A one-particle bond with moving nuclei: masses 1000, 1000 and 1 and charges 0.8, 0.8 and −1

In the 3D continuum (ħ = 1), three particles with masses 1000, 1000 and 1 and charges 0.8, 0.8 and −1 have
H = p₁²/2000 + p₂²/2000 + p₃²/2 + 0.64/r₁₂ − 0.8/r₁₃ − 0.8/r₂₃.
E is the bottom of the spectrum at zero total momentum, with no exchange symmetry imposed.

Final and intermediate bounds are rounded outwards (lower ones down, upper ones up) unless uncertified, with their coefficients and those of P rounded in the safe direction. Gaps come from the printed bounds.

1. Trial states. Any state's mean energy bounds E from above. With R = r₁₂, take ψ² = Rⁿ exp(−r₁₃ − r₂₃ − (b − 1)R). Integrating out particle 3 leaves R the weight (3 + 3R + R²)Rⁿ⁺²e^(−bR), and a factor 1/r₁₃ replaces the bracket by 3 + 3R. Below, the integrals are in units of n!/bⁿ⁺¹. By parts, ψ = e^(−F) has ⟨pᵢ²⟩ = ⟨∇ᵢ²F⟩/2. With ⟨1/r₂₃⟩ = ⟨1/r₁₃⟩, that gives ⟨p₃²⟩ = ⟨1/r₁₃⟩ and ⟨p₁²⟩ = ⟨p₂²⟩ = ⟨2/r₁₃ + 2(b − 1)/R − n/R²⟩/4. The kinetic energy is T = 0.5005⟨1/r₁₃⟩ + (2(b − 1)⟨1/R⟩ − n⟨1/R²⟩)/4000, and the net attraction is V = 1.6⟨1/r₁₃⟩ − 0.64⟨1/R⟩. The best dilation gives −V²/(4T). A scan up to n = 24 suggests the last of these:
n = 0, b = 1.3: the norm is 6/1.3² + 18/1.3³ + 24/1.3⁴ ≈ 20.1464, and ⟨1/r₁₃⟩ ≈ (6/1.3² + 18/1.3³)/20.1464 ≈ 0.58290 and ⟨1/R⟩ ≈ (3/1.3 + 6/1.3² + 6/1.3³)/20.1464 ≈ 0.42633.
So T ≤ 0.29181, V ≥ 0.65978 and E ≤ −0.65978²/(4·0.29181) ≤ −0.3729.
n = 8, b = 5: the norm is 270/5² + 2970/5³ + 11880/5⁴ = 53.568, and ⟨1/r₁₃⟩ ≈ (270/5² + 2970/5³)/53.568 ≈ 0.64516, ⟨1/R⟩ ≈ (27/5 + 270/5² + 990/5³)/53.568 ≈ 0.45027 and ⟨1/R²⟩ ≈ (3 + 27/5 + 90/5²)/53.568 ≈ 0.22401.
So T ≤ 0.32336, V ≥ 0.74408 and E ≤ −0.74408²/(4·0.32336) ≤ −0.4280.
n = 24, b = 12.4: the norm is 1950/12.4² + 52650/12.4³ + 491400/12.4⁴ ≈ 61.0813, and ⟨1/r₁₃⟩ ≈ (1950/12.4² + 52650/12.4³)/61.0813 ≈ 0.65972, ⟨1/R⟩ ≈ (75/12.4 + 1950/12.4² + 17550/12.4³)/61.0813 ≈ 0.45735 and ⟨1/R²⟩ ≈ (3 + 75/12.4 + 650/12.4²)/61.0813 ≈ 0.21735.
So T ≤ 0.33150, V ≥ 0.76284 and E ≤ −0.76284²/(4·0.33150) ≤ −0.4388.

2. Fixed nuclei, from below. Dropping p₁² and p₂² can only lower E (Brattsev and Epstein). With r₁ and r₂ for r₁₃ and r₂₃, in units of length 5/4, E is at least 0.64 times the least value of ε + 0.8/R, where ε is the lowest level of h = −∇²/2 − 1/r₁ − 1/r₂ with centres R apart. Put ξ = (r₁ + r₂)/R, η = (r₂ − r₁)/R, x = η² and ψ = (ξ + c)^σ·e^(−pξ)P(x), with σ = 2R/(2p) − 1. Then hψ/ψ + 2p²/R² = (GP/P − f)/(2r₁r₂), where y = 1/(ξ + c),
f = σ[2pc + σ + 1 − 2(p(c² − 1) + cσ)y + (σ − 1)(c² − 1)y²] and GP = (1 − x)(p²P − 2P′ − 4xP″) + 4xP′.
By Barta's inequality, P > 0 and GP ≥ P·max f prove that h is at least −2p²/R². P comes from the power series, and a polynomial is nonnegative on [0, 1] if its coefficients' running sums are.
R = 1.2, p = 0.997: σ = 2.4/1.994 − 1 ≈ 0.20361, and c = 0.92 gives f ≤ 0.6186 − 0.0139y + 0.0250y² ≤ 0.6186 for 0 < y ≤ 1/1.92. P = 1 + 0.187x has GP − 0.6186P = 0.001409 + 0.198192483x − 0.185879683x² ≥ 0. So R²ε ≥ −1.988018.
R = 2.5, p = 1.77: σ = 5/3.54 − 1 ≈ 0.41243, and c = 0.9 gives f ≤ 1.897 − 0.028y + 0.047y² ≤ 1.897 for 0 < y ≤ 1/1.9. P = 1 + 0.617x + 0.111x² has GP − 1.897P = 0.0019 − 0.0003497x + 0.4241856x² − 0.3477519x³ ≥ 0. So R²ε ≥ −6.2658.
R = 4.4, p = 2.73: σ = 8.8/5.46 − 1 ≈ 0.61172, and c = 0.9 gives f ≤ 3.992 − 0.038y + 0.046y² ≤ 3.992 for 0 < y ≤ 1/1.9. P = 1 + 1.73x + 0.74x² + 0.15x³ has GP − 3.992P = 0.0009 + 0.034457x − 0.032451x² + 1.303989x³ − 1.117935x⁴ ≥ 0. So R²ε ≥ −14.9058.

3. Between those distances. R²ε is concave, since in units of R the operator R²h is linear in R. So it lies above its chords, and for U = ε + 0.8/R:
R ≤ 0.64: the united atom gives R²ε ≥ −2R², and U ≥ −0.75.
0.64 to 1.2: R²ε ≥ 0.517 − 2.088R, so U ≥ 0.517/R² − 1.288/R ≥ −0.803, with the minimum at R ≈ 0.803.
1.2 to 2.5: R²ε ≥ 1.961 − 3.291R, so U ≥ 1.961/R² − 2.491/R ≥ −0.792, with the minimum at R ≈ 1.57.
2.5 to 4.4: R²ε ≥ 5.104 − 4.548R, so U ≥ 5.104/R² − 3.748/R ≥ −0.689, with the minimum at R ≈ 2.72.
R ≥ 4.4: ε rises with R (Lieb and Simon), so U ≥ −14.9058/4.4² ≥ −0.770.
So E ≥ −0.64·0.803 ≥ −0.5140.

Result: −0.5140 ≤ E ≤ −0.4388. The gap is 17.1% of the trial state's total binding, 0.4388. The continuum starts with the atom of particles 1 and 3, at −(1000/1001)·0.8²/2 = −320/1001. So the system is bound by at least 0.1191, against 0.0532 from n = 0. The exact fixed-nucleus curve, which guided each R and p, would give −0.458 as the lower bound (uncertified).

Second case. Three particles with masses 1000, 1000 and 1 and charges 0.9, 0.9 and −1 have
H = p₁²/2000 + p₂²/2000 + p₃²/2 + 0.81/r₁₂ − 0.9/r₁₃ − 0.9/r₂₃.

1. Trial states. The kinetic energy is T = 0.5005⟨1/r₁₃⟩ + (2(b − 1)⟨1/R⟩ − n⟨1/R²⟩)/4000, and the net attraction is V = 1.8⟨1/r₁₃⟩ − 0.81⟨1/R⟩. The best dilation gives −V²/(4T). A scan up to n = 24 suggests the last of these:
n = 0, b = 1.2: the norm is 6/1.2² + 18/1.2³ + 24/1.2⁴ ≈ 26.1574, and ⟨1/r₁₃⟩ ≈ (6/1.2² + 18/1.2³)/26.1574 ≈ 0.55752 and ⟨1/R⟩ ≈ (3/1.2 + 6/1.2² + 6/1.2³)/26.1574 ≈ 0.38761.
So T ≤ 0.27908, V ≥ 0.68957 and E ≤ −0.68957²/(4·0.27908) ≤ −0.4259.
n = 8, b = 4.7: the norm is 270/4.7² + 2970/4.7³ + 11880/4.7⁴ ≈ 65.17496, and ⟨1/r₁₃⟩ ≈ (270/4.7² + 2970/4.7³)/65.17496 ≈ 0.626454, ⟨1/R⟩ ≈ (27/4.7 + 270/4.7² + 990/4.7³)/65.17496 ≈ 0.421985 and ⟨1/R²⟩ ≈ (3 + 27/4.7 + 90/4.7²)/65.17496 ≈ 0.196685.
So T ≤ 0.31393, V ≥ 0.78580 and E ≤ −0.78580²/(4·0.31393) ≤ −0.4917.
n = 24, b = 11.5: the norm is 1950/11.5² + 52650/11.5³ + 491400/11.5⁴ ≈ 77.4590, and ⟨1/r₁₃⟩ ≈ (1950/11.5² + 52650/11.5³)/77.4590 ≈ 0.63728, ⟨1/R⟩ ≈ (75/11.5 + 1950/11.5² + 17550/11.5³)/77.4590 ≈ 0.42353 and ⟨1/R²⟩ ≈ (3 + 75/11.5 + 650/11.5²)/77.4590 ≈ 0.18638.
So T ≤ 0.32007, V ≥ 0.80404 and E ≤ −0.80404²/(4·0.32007) ≤ −0.5049.

2. Fixed nuclei, from below. With r₁ and r₂ for r₁₃ and r₂₃, in units of length 10/9, E is at least 0.81 times the least value of ε + 0.9/R, where ε is the lowest level of h = −∇²/2 − 1/r₁ − 1/r₂ with centres R apart.
R = 1.4, p = 1.14: σ = 2.8/2.28 − 1 ≈ 0.22807, and c = 0.9 gives f ≤ 0.749 + 0.006y + 0.034y² ≤ 0.762 for 0 < y ≤ 1/1.9. P = 1 + 0.26x has GP − 0.762P = 0.0176 + 0.400176x − 0.337896x² ≥ 0. So R²ε ≥ −2.5992.
R = 3, p = 2.04: σ = 6/4.08 − 1 ≈ 0.47059, and c = 0.9 gives f ≤ 2.421 − 0.033y + 0.048y² ≤ 2.421 for 0 < y ≤ 1/1.9. P = 1 + 0.87x + 0.21x² has GP − 2.421P = 0.0006 + 0.052722x + 0.944934x² − 0.873936x³ ≥ 0. So R²ε ≥ −8.3232.
R = 7.1, p = 4.06: σ = 14.2/8.12 − 1 ≈ 0.74877, and c = 0.9 gives f ≤ 6.782 + 0.147y + 0.036y² ≤ 6.870 for 0 < y ≤ 1/1.9. P = 1 + 4.8x + 4.8x² + 2.1x³ + 0.5x⁴ has GP − 6.870P = 0.0136 + 0.86168x + 0.024x² + 1.26728x³ + 6.19124x⁴ − 8.2418x⁵ ≥ 0. So R²ε ≥ −32.9672.

3. Between those distances. R²ε is concave, since in units of R the operator R²h is linear in R. So it lies above its chords, and for U = ε + 0.9/R:
R ≤ 0.68: the united atom gives R²ε ≥ −2R², and U ≥ −0.677.
0.68 to 1.4: R²ε ≥ 0.656 − 2.326R, so U ≥ 0.656/R² − 1.426/R ≥ −0.775, with the minimum at R ≈ 0.920.
1.4 to 3: R²ε ≥ 2.41 − 3.578R, so U ≥ 2.41/R² − 2.678/R ≥ −0.744, with the minimum at R ≈ 1.80.
3 to 7.1: R²ε ≥ 9.709 − 6.011R, so U ≥ 9.709/R² − 5.111/R ≥ −0.673, with the minimum at R ≈ 3.80.
R ≥ 7.1: ε rises with R (Lieb and Simon), so U ≥ −32.9672/7.1² ≥ −0.654.
So E ≥ −0.81·0.775 ≥ −0.6278.

Result: −0.6278 ≤ E ≤ −0.5049. The gap is 24.3% of the trial state's total binding, 0.5049. The continuum starts with the atom of particles 1 and 3, at −(1000/1001)·0.9²/2 = −405/1001. So the system is bound by at least 0.1003, against 0.0213 from n = 0. The exact fixed-nucleus curve would give −0.531 as the lower bound (uncertified).